Casimir bounds for a Heisenberg magnet on a graph of ten sites and twelve bonds

Site i has spin sᵢ and spin vector Sᵢ (ħ = 1). Enclose the lowest eigenvalue E₀ of
  (a) H = S₁·S₂ + S₂·S₃ + S₃·S₄ + S₃·S₅ + S₃·S₆ + S₄·S₅ + S₄·S₆ + S₅·S₆ + S₅·S₇ + S₆·S₈ + S₇·S₉ + S₈·S₁₀, with all spins 1/2
  (b) H = 2S₁·S₂ + 5S₂·S₃ + 5S₃·S₄ + 2S₃·S₅ + 2S₃·S₆ + 5S₄·S₅ + 2S₄·S₆ + 2S₅·S₆ + 5S₅·S₇ + 5S₆·S₈ + 2S₇·S₉ + 2S₈·S₁₀, with spin 1/2 on sites 1, 3, 5, 6, 9 and 10; 5/2 on sites 2, 4, 7 and 8

Bounds are rounded outwards (lower ones down, upper ones up). Percentages come from the rounded numbers as printed.

(a) Giving each term its own lowest eigenvalue, E₀ ≥ −9. Larger blocks can do better, and the addition of angular momenta solves some of them.

If the spins of two groups of sites add up to p ≥ q, the scalar product of their spin vectors is at least −q(p + 1). Allowing stars (a site with some of its neighbours), write H as the sum of the left sides in
  (1/2)S₁·S₂ ≥ −(1/2)·(1/2)·(3/2) = −3/8
  (1/2)S₇·S₉ ≥ −3/8
  (1/2)S₈·S₁₀ ≥ −3/8
  (1/2)S₂·(S₁ + S₃) ≥ −(1/2)·(1/2)·2 = −1/2
  (1/2)S₃·(S₂ + S₄ + S₅ + S₆) ≥ −(1/2)·(1/2)·3 = −3/4
  (1/2)S₄·(S₃ + S₅ + S₆) ≥ −(1/2)·(1/2)·(5/2) = −5/8
  (1/2)S₅·(S₃ + S₄ + S₆ + S₇) ≥ −3/4
  (1/2)S₆·(S₃ + S₄ + S₅ + S₈) ≥ −3/4
  (1/2)S₇·(S₅ + S₉) ≥ −1/2
  (1/2)S₈·(S₆ + S₁₀) ≥ −1/2
The shared terms add up: 1/2 + 1/2 = 1 for S₁·S₂, S₇·S₉, S₈·S₁₀, S₂·S₃, S₃·S₄, S₃·S₅, S₃·S₆, S₄·S₅, S₄·S₆, S₅·S₆, S₅·S₇, S₆·S₈. So E₀ ≥ −11/2 = −5.5.

Over all pairs of a group with total spin S, Σ Sᵢ·Sⱼ = [S(S+1) − Σ sᵢ(sᵢ+1)]/2. Allowing fully connected groups, write H as the sum of the left sides in
  S₂·(S₁ + S₃) ≥ −(1/2)·2 = −1
  S₇·(S₅ + S₉) ≥ −1
  S₈·(S₆ + S₁₀) ≥ −1
  S₃·S₄ + S₃·S₅ + S₃·S₆ + S₄·S₅ + S₄·S₆ + S₅·S₆ ≥ (0 − 4·(3/4))/2 = −3/2
So E₀ ≥ −9/2 = −4.5. Allowing bipartite blocks (two groups with every bond between them) gains nothing.

For an upper bound, take 3a + b − c, where a = (1,2)(3,4)(5,6)(7,9)(8,10), b = (1,2)(3,4)(5,7)(6,8)(9,10), c = (1,4)(2,3)(5,6)(7,9)(8,10) are products of singlets (↑↓ − ↓↑)/√2. Between two of them, Sᵢ·Sⱼ is −3/4 or 3/4 times the overlap if their bonds link i to j in an odd or even number of steps, and otherwise 0. So
  ⟨a|H|a⟩ = (3/4)(−1 − 1 − 1 − 1 − 1) = −15/4
  ⟨a|b⟩ = 1/4, ⟨a|H|b⟩ = (3/16)(−1 − 1 − 1 − 1 − 1 − 1 − 1) = −21/16
  ⟨a|c⟩ = −1/2, ⟨a|H|c⟩ = (−3/8)(−1 − 1 − 1 − 1 − 1 − 1) = 9/4
  ⟨b|H|b⟩ = (3/4)(−1 − 1 − 1 − 1) = −3
  ⟨b|c⟩ = −1/8, ⟨b|H|c⟩ = (−3/32)(−1 − 1 − 1 − 1 − 1 − 1 − 1 − 1) = 3/4
  ⟨c|H|c⟩ = (3/4)(−1 − 1 − 1 − 1) = −3
and ⟨H⟩ = [9·(−15/4) + 6·(−21/16) − 6·(9/4) − 3 − 2·(3/4) − 3]/[9 + 6·(1/4) − 6·(−1/2) + 1 − 2·(−1/8) + 1] = −167/42 ≤ −3.9761.

Hence −4.5 ≤ E₀ ≤ −3.9761, a gap of 13% of the trial energy's depth below the spectrum's mean (at 0). Numerically (uncertified) E₀ ≈ −4.1145, so the lower bound has 74% of the slack.

(b) Term by term, E₀ ≥ −249/4.

Allowing stars, write H as the sum of the left sides in
  2S₁·S₂ ≥ −2·(1/2)·(7/2) = −7/2
  S₆·S₈ ≥ −(1/2)·(7/2) = −7/4
  2S₇·S₉ ≥ −7/2
  4S₃·(S₂ + S₄) ≥ −4·(1/2)·6 = −12
  S₃·(S₂ + S₄ + S₅ + S₆) ≥ −(1/2)·7 = −7/2
  4S₅·(S₄ + S₇) ≥ −12
  S₅·(S₃ + S₄ + S₆ + S₇) ≥ −7/2
  S₆·(S₄ + S₈) ≥ −(1/2)·6 = −3
  S₆·(S₃ + S₄ + S₅ + S₈) ≥ −7/2
  2S₈·(S₆ + S₁₀) ≥ −2·1·(7/2) = −7
Here 1 + 1 + 1 + 2 = 5 for S₆·S₈; 4 + 1 = 5 for S₂·S₃, S₃·S₄, S₄·S₅, S₅·S₇; 1 + 1 = 2 for S₃·S₅, S₃·S₆, S₅·S₆, S₄·S₆. So E₀ ≥ −213/4 = −53.25. Allowing fully connected groups gains nothing. Allowing bipartite blocks gains nothing.

For an upper bound, take the state with
  S₂ + S₄ (spin 5) and S₁ + S₃ (spin 1) coupled to spin 4 up, with scalar product −6 and ⟨S₁ᶻ⟩ = ⟨S₃ᶻ⟩ = −2/5, ⟨S₂ᶻ⟩ = ⟨S₄ᶻ⟩ = 12/5
  S₆ + S₁₀ (spin 1) and S₈ coupled to spin 3/2 up, with scalar product −7/2 and ⟨S₆ᶻ⟩ = ⟨S₁₀ᶻ⟩ = −3/10, ⟨S₈ᶻ⟩ = 21/10
  S₇ and S₅ + S₉ (spin 1) coupled to spin 3/2 up, with scalar product −7/2 and ⟨S₅ᶻ⟩ = ⟨S₉ᶻ⟩ = −3/10, ⟨S₇ᶻ⟩ = 21/10
In a group of sites at its largest spin p, Sᵢ acts as sᵢ/p times the group's spin, and an inner bond gives sᵢsⱼ. The moments follow from a rule: if spins p and q are coupled to total spin S with Sᶻ = S, the first has the mean z component [S(S+1) + p(p+1) − q(q+1)]/(2S + 2). A bond between separate factors of the state gives ⟨Sᵢᶻ⟩⟨Sⱼᶻ⟩. This gives ⟨H⟩ = 2·(−3/2) + 5·(−3/2) + 5·(−3/2) + 2·(−2/5)·(−3/10) + 2·(−2/5)·(−3/10) + 5·(12/5)·(−3/10) + 2·(12/5)·(−3/10) + 2·(−3/10)·(−3/10) + 5·(−7/4) + 5·(−7/4) + 2·(−7/4) + 2·(−7/4) = −46.88.

Hence −53.25 ≤ E₀ ≤ −46.88, a gap of 14% of the trial energy's depth below the spectrum's mean (at 0).